A spin glass with local fields on the checkerboard lattice, repeating every 18 sites

The infinite checkerboard lattice consists of the integer points (x, y) with x + y odd, with metric R² = x² + y². Only symmetries that also keep the grid of points with x and y both even count. Spins σ = ±1 have H = −Σ J σσ′ − Σ η σ, with bonds on the pairs at R² = 2 and those at 4 with a grid point at their midpoint. The couplings have periods (6,0) and (0,6). A cell's sites are a (1,0), b (3,0), c (5,0), d (0,1), e (2,1), f (4,1), g (1,2), h (3,2), i (5,2), j (0,3), k (2,3), l (4,3), m (1,4), n (3,4), o (5,4), p (0,5), q (2,5), r (4,5). Two letters name a bond, which may cross into the next cell. Unless listed, J = 1 and η = 0.

Sample 1: J = −1 on ab, bc, cp, cr, dg, fl, gh, gk, hi, il, jm, jp, nq; η = −1 on e, h, p; η = 1 on a, b, c, l, o; η = −2 on n.
Sample 2: J = −1 on bc, bf, cd, cf, eq, fh, fr, mp, nq; η = 1 on e, f, h, j, p, q; η = −2 on r; η = 2 on i, k, l, m.
Sample 3: J = −1 on ac, gk, hi, hl, kq, mq; η = −1 on h, m, n; η = 1 on a, b, l; η = 2 on e.
Sample 4: J = −1 on be, br, cp, hk, jo, ln, mn, no, nq, op; η = −1 on o; η = 1 on a, g, h, j, k; η = −2 on r; η = 2 on b, f.

Bound each sample's ground-state energy per cell, E₀, over all configurations of the infinite lattice.

Per cell, E = −S + 2W, where S is the sum of the strengths |J| and |η|, and W is that sum over the broken (positive) terms. A loop with a negative product of J, or a path [a…b] with a negative product of J and its two end fields, must break one of these terms. If such loops and paths are weighted so that those through each term add to at most its strength, their total weight is at most W. Those tried here repeat no letter, paths have at most 6 terms, and loops must close in the infinite lattice.

Sample 1 has S = 64. Its shortest candidates have 3 terms ([ab], [ae], [ap], [bc], [be], [hl], [ln], [no], [op], abe, abq, acp, bcf, cdp, cfr, dgi, dgj, egh, egk, fhi, fhl, jmo, jop, knq, mnq), and the best weights give W ≥ 12. Breaking ab, cf, cp, dg, eg, fh, jo, nq, a, b, l, o in every cell (a single letter is a field) would pay for these, but gives [cdp] no break. Allowing up to 4, 5 terms (77, 257 candidates) gives 13, 14.
The certificate puts weight 1 on abq, cfr, cdp, dgi, egk, fhi, jop, mnq, [ae], [ln], [brn], [cap], behlf, [hkmo]. So E₀ ≥ −64 + 2·14 = −36.
Setting σ = +1 only on a, c, d, g, i, j breaks ae, ap, aq, cf, dg, dp, eg, fi, fl, jo, nq, b, l, o, so W = 14 and E₀ = −36. The shortest loops and paths proved 86% of W. A ground state can break terms with spare strength only at zero density, and here these are ad, bc, dj, eq, gh, gj, ij, il, jm, kn, kq, lo, lr, mp, no, or.

Sample 2 has S = 70. Its shortest candidates have 3 terms ([eq], [fh], [lr], [mp], acd, aeq, bcf, bcr, beq, cdp, fhi, fhl, jmp, knq, mnq, mop), and the best weights give W ≥ 7. Breaking bc, cd, eq, fh, lr, mp, nq in every cell would pay for these, but gives [ebr] no break. Allowing up to 4, 5 terms (65, 260 candidates) gives 9, 10.
The certificate puts weight 1 on aeq, acd, bcr, fhl, jmp, mnq, [lr], [fbq], [mor], [ifcp]. So E₀ ≥ −70 + 2·10 = −50.
Setting σ = −1 only on f breaks bc, cd, eq, fi, fl, mp, nq, f, r, so W = 10 and E₀ = −50. The shortest loops and paths proved 70% of W.

Sample 3 has S = 62. Its shortest candidates have 3 terms ([eh], [ln], acd, acp, egk, fhi, fhl, ghk, knq, mnq), and the best weights give W ≥ 6. Breaking ac, eh, fh, gk, ln, nq in every cell would pay for these, but gives apmq no break. Allowing up to 4 terms (42 candidates) gives 9.
The certificate puts weight 1 on acd, egk, fhi, [eh], apmq, hknl, kmnq, [brn], [lom]. So E₀ ≥ −62 + 2·9 = −44.
Setting σ = +1 on the whole cell breaks ac, gk, hi, hl, kq, mq, h, m, n, so W = 9 and E₀ = −44. The shortest loops and paths proved 67% of W.

Sample 4 has S = 66. Its shortest candidates have 3 terms ([fr], [hk], abe, acp, bcr, beq, bfr, cdp, ehk, ghk, jmo, kmn, knq, lnr, mop, nor), and the best weights give W ≥ 8. Breaking be, br, cp, fr, hk, kn, mo, nr in every cell would pay for these, but gives ijol no break. Allowing up to 4 terms (54 candidates) gives 10.
The certificate puts weight 1 on acp, beq, bcr, ghk, knq, mop, nor, [fr], ijol, [hlr]. So E₀ ≥ −66 + 2·10 = −46.
Setting σ = −1 only on n, o, r breaks be, cp, cr, fr, hk, kn, lo, lr, mo, no, so W = 10 and E₀ = −46. The shortest loops and paths proved 80% of W.

All this took 0.3 s, with the cell's loops and paths already listed.